Density-matrix bounds for BrCCl as the C–Cl bond stretches, (8e, 7o)

The model geometry is Cs, with these bond lengths in Å: C–Cl 1.71; C–Br 1.89. Angle: Br–C–Cl 110°. From there C–Cl is set to r = 1.5, 1.71, 2.1, 2.5, 2.9, 3.4 and 4.3 Å, the pieces moving rigidly. At each point H is the Coulomb Hamiltonian of 8 electrons in the 7 natural orbitals of a ¹A′ CASSCF/cc-pVDZ solution, with 25 inner orbitals (19 a′, 6 a″) kept full. This finite model is defined by its integrals in double precision, and its lower bounds say nothing about the continuum.

Orbitals at 1.71 Å (Cs labels; main atomic weights):
1 (a″): π(C–Cl, C–Br); Cl 3p 52%, Br 4p 31%
2 (a′): σ(C–Cl); Cl 3p 48%, C 2s 31%
3 (a′): σ(C–Br); Br 4p 48%, C 2p 32%
4 (a′): on C; C 2p 50%, C 2s 40%
5 (a″): π*(C–Cl, C–Br); C 2p 81%, Cl 3p 10%
6 (a′): σ*(C–Br); C 2p 43%, Br 4p 37%
7 (a′): σ*(C–Cl); C 2p 48%, Cl 3p 33%

E(r) is H's lowest singlet eigenvalue, in millihartree (mEh) from −3069.640 hartree. The correlation energy will mean its depth below the restricted Hartree–Fock solution of H that is reached from Φ, the closed-shell determinant of these orbitals with most weight in that state. How do the lower bounds hold up along this path, and do MP2 or coupled cluster fall below them?

Energy bounds are rounded outwards (lower ones down, upper ones up), and MP2, CCSD and CCSD(T) energies towards E. The bounds' gaps, and the percentages that follow, come from the printed numbers.

⟨H⟩ is linear in the one- and two-electron density matrices (the moments), so its minimum under conditions that every state obeys is a lower bound, here certified in interval arithmetic. The minimizing moments are called the optimum. With annihilators a, occupations n = a†a and their total N, ⟨B†B⟩ ≥ 0 for any linear combination B of monomials aa (D), a†a† (Q) or a†a (G). For aaa (T1) or a†aa (T2), the three-electron terms cancel in ⟨B†B + BB†⟩ ≥ 0. The moments are spin-invariant, and obey the sum rules ⟨X(N − 8)⟩ = ⟨XS_z⟩ = 0 for X = 1 or a†a.

Full CI gives the trial state Ψ (¹A′), which is numerically exact, so the gaps below are the lower bounds' own slack.
r | natural occupations | weight of Φ | correlation energy | E ≤
1.5 Å | 1.98 1.98 1.97 1.94 0.07 0.03 0.02 | 0.94 | 68.4 | −40.158
1.71 Å | 1.98 1.97 1.97 1.93 0.08 0.04 0.03 | 0.93 | 76.4 | −77.015
2.1 Å | 1.97 1.97 1.95 1.90 0.08 0.08 0.05 | 0.90 | 93.3 | −59.383
2.5 Å | 1.97 1.97 1.94 1.81 0.19 0.08 0.05 | 0.85 | 112 | −26.201
2.9 Å | 1.97 1.97 1.94 1.61 0.39 0.07 0.05 | 0.75 | 138 | −2.443
3.4 Å | 1.97 1.97 1.94 1.32 0.68 0.07 0.05 | 0.62 | 176 | 10.407
4.3 Å | 1.97 1.97 1.94 1.08 0.92 0.07 0.05 | 0.51 | 221 | 14.729

Lower bounds, with each gap as a share of the correlation energy:
r | DQ | DQG | DQG+T1 | DQG+T1+T2
1.5 Å | −273 (340%) | −46.52 (9.3%) | −42.93 (4.1%) | −40.381 (0.33%)
1.71 Å | −340 (344%) | −84.55 (9.9%) | −80.51 (4.6%) | −77.364 (0.46%)
2.1 Å | −389 (353%) | −69.93 (11%) | −64.74 (5.7%) | −59.984 (0.64%)
2.5 Å | −399 (333%) | −38.80 (11%) | −32.95 (6.0%) | −26.970 (0.69%)
2.9 Å | −398 (287%) | −15.75 (9.6%) | −9.73 (5.3%) | −3.233 (0.57%)
3.4 Å | −400 (233%) | −2.14 (7.1%) | 3.69 (3.8%) | 9.714 (0.39%)
4.3 Å | −412 (193%) | 3.11 (5.3%) | 8.79 (2.7%) | 14.109 (0.28%)
mean seconds | 0.09 | 0.2 | 0.3 | 2.3

Next is the DQG optimum, uncertified. An eigenvalue is the least value of a condition's mean square over B with coefficients of norm 1 (– if above −10⁻⁵).
r | DQG gap | largest difference from Ψ's occupations | T1 eigenvalue | T2 eigenvalue | gap closed by T1
1.5 Å | 6.362 | 0.015 | −0.0073 | −0.0088 | 56%
1.71 Å | 7.535 | 0.019 | −0.0092 | −0.012 | 54%
2.1 Å | 10.547 | 0.029 | −0.014 | −0.019 | 49%
2.5 Å | 12.599 | 0.031 | −0.016 | −0.020 | 46%
2.9 Å | 13.307 | 0.031 | −0.016 | −0.023 | 45%
3.4 Å | 12.547 | 0.026 | −0.017 | −0.025 | 46%
4.3 Å | 11.619 | 0.021 | −0.019 | −0.025 | 49%

At 1.71 Å, Ψ has the leading weights |2222000⟩ 0.927, |2220200⟩ 0.026, |2202020⟩ 0.0056 (digits are occupations of that point's natural orbitals, in order). The DQG optimum violates T1, for example on orbitals 3 [σ(C–Br)], 4 [on C], 5 [π*(C–Cl, C–Br)] and 7 [σ*(C–Cl)]. Take B₁ = a₇↑a₅↑a₃↑ and B₂ = a₇↑a₅↑a₄↑ (braces are anticommutators).
rounded mean of | Ψ | DQG
{B₁†, B₁} = n₃↑n₅↑n₇↑ + (1−n₃↑)(1−n₅↑)(1−n₇↑) = 1 − n₃↑ − n₅↑ − n₇↑ + n₃↑n₅↑ + n₃↑n₇↑ + n₅↑n₇↑ | 0.0105 | 0.0104
{B₂†, B₂} = n₄↑n₅↑n₇↑ + (1−n₄↑)(1−n₅↑)(1−n₇↑) | 0.0065 | 0.0051
{B₁†, B₂} = [n₅↑n₇↑ − (1−n₅↑)(1−n₇↑)]a†₃↑a₄↑ = −(1 − n₅↑ − n₇↑)a†₃↑a₄↑ | 0.0066 | 0.0084
In the last column the cross term's size exceeds the Cauchy–Schwarz limit √(0.0104×0.0051) = 0.0073. For B = B₁ − B₂, ⟨B†B + BB†⟩ = 0.0104 + 0.0051 − 2×0.0084 = −0.0013, against 0.0038 in Ψ. Alone, this 2×2 block gives E ≥ −84.52, closing 0.4% of the gap.

That optimum also violates T2, for example on orbitals 2 [σ(C–Cl)], 4 [on C] and 5 [π*(C–Cl, C–Br)]. Take B₁ = a†₂↓a₅↓a₄↑ and B₂ = a†₂↓a₅↓a₂↑.
rounded mean of | Ψ | DQG
{B₁†, B₁} = (1−n₂↓)n₄↑n₅↓ + n₂↓(1−n₄↑)(1−n₅↓) = n₂↓ − n₂↓n₄↑ − n₂↓n₅↓ + n₄↑n₅↓ | 0.0087 | 0.0079
{B₂†, B₂} = n₂↑(1−n₂↓)n₅↓ + (1−n₂↑)n₂↓(1−n₅↓) | 0.0062 | 0.0025
{B₁†, B₂} = [(1−n₂↓)n₅↓ − n₂↓(1−n₅↓)]a†₄↑a₂↑ = −(n₂↓ − n₅↓)a†₄↑a₂↑ | 0.0040 | 0.0057
In the last column the cross term's size exceeds the Cauchy–Schwarz limit √(0.0079×0.0025) = 0.0044. For B = B₁ − 2B₂, ⟨B†B + BB†⟩ = 0.0079 + 4×0.0025 − 4×0.0057 = −0.0049, against 0.0175 in Ψ. Alone, this 2×2 block gives E ≥ −84.52, closing 0.4% of the gap.

At 2.9 Å, where the DQG gap is largest in mEh, Ψ has the leading weights |2222000⟩ 0.754, |2220200⟩ 0.179, |1212011⟩ 0.0095. The DQG optimum violates T2, for example on orbitals 2 [σ(C–Br)], 3 [nonbonding] and 6 [π*(C–Br)]. Take B₁ = a†₂↓a₆↓a₃↑ and B₂ = a†₂↓a₆↓a₂↑.
rounded mean of | Ψ | DQG
{B₁†, B₁} = (1−n₂↓)n₃↑n₆↓ + n₂↓(1−n₃↑)(1−n₆↓) = n₂↓ − n₂↓n₃↑ − n₂↓n₆↓ + n₃↑n₆↓ | 0.0142 | 0.0142
{B₂†, B₂} = n₂↑(1−n₂↓)n₆↓ + (1−n₂↑)n₂↓(1−n₆↓) | 0.0086 | 0.0044
{B₁†, B₂} = [(1−n₂↓)n₆↓ − n₂↓(1−n₆↓)]a†₃↑a₂↑ = −(n₂↓ − n₆↓)a†₃↑a₂↑ | 0.0073 | 0.0116
In the last column the cross term's size exceeds the Cauchy–Schwarz limit √(0.0142×0.0044) = 0.0079. For B = B₁ − B₂, ⟨B†B + BB†⟩ = 0.0142 + 0.0044 − 2×0.0116 = −0.0046, against 0.0082 in Ψ. Alone, this 2×2 block gives E ≥ −15.54, closing 1.6% of the gap.

That optimum also violates T1, for example on orbitals 2 [σ(C–Br)], 3 [nonbonding], 5 [σ*(C–Cl)] and 6 [π*(C–Br)]. Take B₁ = a₆↑a₅↑a₃↓ and B₂ = a₆↑a₅↑a₂↓.
rounded mean of | Ψ | DQG
{B₁†, B₁} = n₃↓n₅↑n₆↑ + (1−n₃↓)(1−n₅↑)(1−n₆↑) = 1 − n₃↓ − n₅↑ − n₆↑ + n₃↓n₅↑ + n₃↓n₆↑ + n₅↑n₆↑ | 0.012 | 0.012
{B₂†, B₂} = n₂↓n₅↑n₆↑ + (1−n₂↓)(1−n₅↑)(1−n₆↑) | 0.011 | 0.003
{B₁†, B₂} = [n₅↑n₆↑ − (1−n₅↑)(1−n₆↑)]a†₃↓a₂↓ = −(1 − n₅↑ − n₆↑)a†₃↓a₂↓ | 0.007 | 0.012
In the last column the cross term's size exceeds the Cauchy–Schwarz limit √(0.012×0.003) = 0.006. For B = B₁ − B₂, ⟨B†B + BB†⟩ = 0.012 + 0.003 − 2×0.012 = −0.009, against 0.009 in Ψ. Alone, this 2×2 block gives E ≥ −15.70, closing 0.4% of the gap.

At 4.3 Å, Ψ has the leading weights |2222000⟩ 0.506, |2220200⟩ 0.433, |2202020⟩ 0.0076. The DQG optimum violates T2, for example on orbitals 2 [σ(C–Br)], 4 [σ(C–Cl)], 5 [σ*(C–Cl)] and 7 [σ*(C–Br)]. Take B₁ = a†₂↓a₄↓a₄↑ and B₂ = a†₇↑a₅↑a₄↑.
rounded mean of | Ψ | DQG
{B₁†, B₁} = (1−n₂↓)n₄↑n₄↓ + n₂↓(1−n₄↑)(1−n₄↓) = n₂↓ − n₂↓n₄↑ − n₂↓n₄↓ + n₄↑n₄↓ | 0.460 | 0.449
{B₂†, B₂} = n₄↑n₅↑(1−n₇↑) + (1−n₄↑)(1−n₅↑)n₇↑ | 0.003 | 0.000
{B₁†, B₂} = [n₄↑ + (1−n₄↑)]a†₄↓a†₇↑a₅↑a₂↓ = a†₄↓a†₇↑a₅↑a₂↓ | −0.022 | −0.047
In the last column B₂ has a mean square of about zero, which by Cauchy–Schwarz leaves no room for such a cross term. For B = B₁ + 6B₂, ⟨B†B + BB†⟩ = 0.449 + 36×0.000 − 12×0.047 = −0.115, against 0.304 in Ψ. Alone, this 2×2 block, the better of two tried, gives E ≥ 3.24, closing 1.1% of the gap.

MP2, CCSD (iterated from the CISD amplitudes) and CCSD(T) are floating-point values for the same H, on the restricted Hartree–Fock solution that Φ relaxes to. A value below a lower bound is marked with the first rung that shows it. A ? means that the printed bounds do not decide. Unmarked values lie above E.
r | HOMO–LUMO gap (hartree) | MP2 | CCSD | CCSD(T)
1.5 Å | 0.55 | −22.9 | −38.98 | −39.94
1.71 Å | 0.54 | −56.5 | −75.19 | −76.71
2.1 Å | 0.51 | −31.9 | −56.2 | −58.73
2.5 Å | 0.41 | 9.7 | −22.1 | −25.45
2.9 Å | 0.31 | 45.6 | 2.0 | −2.69 ?
3.4 Å | 0.22 | 72.3 | 14.5 | 5.7 < DQG+T1+T2
4.3 Å | 0.14 | 69.6 | 17.9 | −1.3 < DQG
CCSD(T) is below this H's exact energy at 3.4 Å and 4.3 Å, at 4.3 Å by at least 14.109 − (−1.3) = 15.409 mEh (7.0% of the correlation energy).

One point's lower bound and another's upper bound enclose E(4.3 Å) − E(1.71 Å), which the trial energies put at 91.744.
conditions | at least | at most | width over that
DQG | 3.11 − (−77.015) = 80.125 | 14.729 − (−84.55) = 99.279 | 21%
DQG+T1 | 8.79 − (−77.015) = 85.805 | 14.729 − (−80.51) = 95.239 | 10%
DQG+T1+T2 | 14.109 − (−77.015) = 91.124 | 14.729 − (−77.364) = 92.093 | 1.1%
DQG proves that 1.71 Å is the lowest of these points in this orbital space, whereas DQ cannot rule out 1.5 Å, 2.1 Å, 2.5 Å, 2.9 Å, 3.4 Å or 4.3 Å.